Sums of squares for a spin-½ chain with XYY, YYX, XX and Z terms

Each site n ∈ ℤ has a spin ½, with Pauli matrices Xₙ, Yₙ, Zₙ, and

H = Σₙ [XₙYₙ₊₁Yₙ₊₂ + YₙYₙ₊₁Xₙ₊₂ − XₙXₙ₊₁ + 0.5 Zₙ].

Bound the ground-state energy per site, e, by writing H as a constant plus squares.

Bounds are rounded outwards (lower ones down, upper ones up), but values after ≈ are rounded to the nearest. Gaps come from the printed numbers.

Term by term, e ≥ −3.5. Anticommuting terms do better, with a term shared among its translates where that helps: (0.5X₁Y₂Y₃ + 0.5X₃Y₄Y₅ − X₃X₄ + 0.5Z₃)² = 1.75 and ((1/3)Y₁Y₂X₃ + (1/3)Y₂Y₃X₄ + (1/3)Y₃Y₄X₅)² = 1/3, so e ≥ −√1.75 − √(1/3) ≥ −1.901.

A square A†A has a nonnegative mean, and a Pauli string's lies in [−1, 1]. Write ≃ for equality once summed over translates.
A = 7 + 2Z₃ − 4X₂X₃ + 4Y₁Y₂X₃ + 4Y₃Y₄X₅ has A†A = 101 + 28Z₃ − 56X₂X₃ + 56Y₁Y₂X₃ + 56Y₃Y₄X₅ ≃ 101 + 28Z₁ − 56X₁X₂ + 112Y₁Y₂X₃.
B = 7 + 2Z₃ − 4X₃X₄ + 4X₁Y₂Y₃ + 4X₃Y₄Y₅ has B†B = 101 + 28Z₃ − 56X₃X₄ + 56X₁Y₂Y₃ + 56X₃Y₄Y₅ ≃ 101 + 28Z₁ − 56X₁X₂ + 112X₁Y₂Y₃.
The summand of H is then ≃ (1/112) A†A + (1/112) B†B − 101/56, so e ≥ −101/56 ≈ −1.8036.

Matrix-product states of bond dimension χ give e ≤ −1.608 (χ = 2), −1.650 (χ = 4) and −1.652 (χ = 8 to 32). From its unrounded means, the best has ⟨A†A⟩ = 8.5 and ⟨B†B⟩ = 8.5. With their weights these contribute 0.076 + 0.076 = 0.152, which up to rounding is its excess over −101/56. The best product state found has −1.261, which puts the correlation energy at about 0.391. Gaps to −1.652 below are fractions of that.

A semidefinite program finds the best squares built from all strings, of limited length, in a window of sites, with leftover terms of H bounded by their size:

most factors | most sites spanned | window | strings | e ≥ | gap | time
1 | 1 | 4 | 13 | −3.086 | 367% | 0.01 s
1 | 1 | 12 | 37 | −3.078 | 365% | 0.02 s
2 | 2 | 4 | 40 | −2.028 | 96% | 0.02 s
2 | 2 | 10 | 112 | −1.893 | 62% | 0.3 s
2 | 3 | 6 | 100 | −1.791 | 36% | 0.2 s
3 | 3 | 4 | 112 | −2.028 | 96% | 0.2 s
3 | 3 | 6 | 208 | −1.674 | 5.6% | 3 s
2 | 3 | 10 | 184 | −1.762 | 28% | 3 s

So −1.674 ≤ e ≤ −1.652. The lower bound comes from the row (3, 3, 6), by a separate certificate that is not printed. The row (2, 3, 6) falls from −1.791 to −1.824 when the squares may not use Yₙ anywhere, −1.8035 without XₙZₙ₊₁, −1.8035 without ZₙXₙ₊₁, −1.803 without YₙXₙ₊₁, −1.803 without XₙYₙ₊₁, −1.802 without XₙXₙ₊₁, −1.799 without YₙZₙ₊₁ and −1.794 without Xₙ. Other strings, which it uses no more than these, were not tested.

uncertified mean | best row's optimum | trial state
XₙYₙ₊₁Yₙ₊₂ | −0.447 | −0.416
YₙYₙ₊₁Xₙ₊₂ | −0.447 | −0.416
XₙXₙ₊₁ | 0.676 | 0.702
Zₙ | −0.209 | −0.235